Casimir bounds for spins 1/2 on a centred wheel with 7 spokes

All 8 sites have spin s = 1/2. H = Σ J Sᵢ·Sⱼ over 14 bonds:
J = 4 on 1–8, 2–8, 3–8, 4–8, 5–8, 6–8, 7–8
J = 1 on 1–2, 1–7, 2–3, 3–4, 4–5, 5–6, 6–7
Bound E₀, the lowest of its 256 energies, by splitting H into solvable pieces.

Bounds are rounded outwards (lower ones down, upper ones up). Gaps, the slack and its shares come from the printed numbers.

If H is a sum of pieces, E₀ is at least the sum of their lowest eigenvalues. S(A) sums the spins on the sites A, so S(A)² = Σ s(s+1) + 2Σ Sᵢ·Sⱼ. Two such spins of sizes a and b, coupled to c (written a ⊗ b → c), have S(A)·S(B) = [c(c+1) − a(a+1) − b(b+1)]/2. Images are under the 14 symmetries generated by (2 7)(3 6)(4 5) and (1 2 3 4 5 6 7).

Minimizing each bond, E₀ ≥ −7×(1/2)×(1/2 + 1) − 7×4×(1/2)×(1/2 + 1) = −26.25. That would need S₈·S(1…7) = −7×0.75 = −5.25, below its minimum −2.25.

A star is a site with some of its neighbours. A linear program shares the couplings among stars:
  3.5 S₈·S(1…7) ≥ −3.5×(1/2)×(7/2 + 1) = −7.875
  0.5 S₁·S(2,7,8) ≥ −0.5×(1/2)×(3/2 + 1) = −0.625 [7 images]
Pairs in several pieces get their full J: 2×0.5 = 1 on 1–2; 3.5 + 0.5 = 4 on 1–8 (and pairs equivalent by symmetry). So E₀ ≥ −7.875 − 7×0.625 = −12.25. No weights do better: ⟨Sᵢ·Sⱼ⟩ = −13/28 on 1–2, 1–7, 2–3, 3–4, 4–5, 5–6, 6–7; −9/28 on 1–8, 2–8, 3–8, 4–8, 5–8, 6–8, 7–8 obeys all such inequalities at this energy. But it makes S(1,2,8)² = 2.25 + 2×(−13/28 − 2×9/28) = 1/28, below its minimum 0.75.

Adding triangles:
  2 S₈·S(1…7) ≥ −2×(1/2)×(7/2 + 1) = −4.5
  0.5 S(1,2,8)² ≥ 0.5×(1/2)×(3/2) = 0.375; likewise S(1,7,8)², S(2,3,8)², S(3,4,8)², S(4,5,8)², S(5,6,8)² and S(6,7,8)²
Pairs in several pieces get their full J: 2 + 2×1 = 4 on 1–8 (and pairs equivalent by symmetry). Subtract the squares' s(s+1) terms, 10.5×0.75 = 7.875. So E₀ ≥ −4.5 + 7×0.375 − 7.875 = −9.75. Bicliques such as S(1,3)·S(2,8) gain nothing.

S(A)², S(B)² and S(A)·S(B) commute, so mixed pieces are solvable too, bonded or not:
  4 S₈·S(1…7) + (52/159) S(1…7)² is least at 1/2 ⊗ 5/2 → 2: 4×(−7/4) + (52/159)×(35/4) = −658/159
  −(10/53) S(1,2)·S(4,5,6) + (5/106) S(1,2)² + (10/159) S(4,5,6)² is least at 1 ⊗ 3/2 → 5/2: −(10/53)×(3/2) + (5/106)×2 + (10/159)×(15/4) = 5/106 [7 images]
  −(32/159) S₁·S(3,6) + (8/159) S(3,6)² is least at 1/2 ⊗ 1 → 3/2: −(32/159)×(1/2) + (8/159)×2 = 0 [7 images]
Pairs in several pieces get their full J: 104/159 + 2×20/159 + 5/53 = 1 on 1–2; 104/159 + 20/159 − 2×10/53 − 2×32/159 = 0 on 1–3; 104/159 + 16/159 − 4×10/53 = 0 on 1–4 (and pairs equivalent by symmetry). Subtract the squares' s(s+1) terms, (791/159)×(3/4) = 791/212. So E₀ ≥ −658/159 + 7×5/106 − 791/212 = −4795/636.

Any state's mean energy bounds E₀ from above. A collinear state with 8 down frustrates 1–2, 1–7, 2–3, 3–4, 4–5, 5–6, 6–7 and gives −7×1 + 7×0.25 = −5.25. In a coupled state Sᵢ acts as gᵢS(A) (projection theorem), with g = 1 at first. Joining A to B adds the energy K times the product S(A)·S(B), where K = Σ J gᵢgⱼ over the bonds between them:
  Align S(1…7) to 7/2: g = 1/7, inner bonds 7×1×0.25 = 1.75.
  S(1…7) with S₈, 7/2 ⊗ 1/2 → 3: product (12 − 15.75 − 0.75)/2 = −2.25, K = 7×4×(1/7) = 4, energy −9.
So E₀ ≤ 1.75 − 9 = −7.25, with S = 3.

method | certified E₀ | relative gap to −7.2500
14 bonds | ≥ −26.2500 | 262%
+ 148 stars | ≥ −12.2500 | 69%
+ 7 triangles | ≥ −9.7500 | 34%
+ 7 bicliques | ≥ −9.7500 | 34%
15 pieces as above | ≥ −7.5394 | 4.0%
SDP, ⟨O†O⟩ ≥ 0 for O linear in the spins (4 moments, <0.1 s) | ≥ −15.7501 | 117%
SDP, O quadratic (25 moments, <0.1 s) | ≥ −7.4735 | 3.1%
collinear | ≤ −5.2500 | 28%
coupled | ≤ −7.2500 | 0
diagonalization (blocks ≤ 28, <0.1 s) | −7.25001 to −7.24999 | <0.001%

Uncertified ⟨Sᵢ·Sⱼ⟩, averaged over images, in the ground state (coupled state in brackets): 0.250 (0.250) on 1–2, −0.321 (−0.321) on 1–8. The last split's slack, −7.25 + 7.5394 = 0.2894, divides among its pieces by how far their means in that state (from unrounded correlations) exceed their minima:
piece | mean | minimum | share with images
4 S₈·S(1…7) + (52/159) S(1…7)² | −3.849 | −658/159 | 100%
−(10/53) S(1,2)·S(4,5,6) + (5/106) S(1,2)² + (10/159) S(4,5,6)² | 5/106 | 5/106 | 0%
−(32/159) S₁·S(3,6) + (8/159) S(3,6)² | 0 | 0 | 0%

Diagonalization finds S = 3 for the ground state. It puts other total spins, led by 2, above −7.1510, so at least 0.099 higher.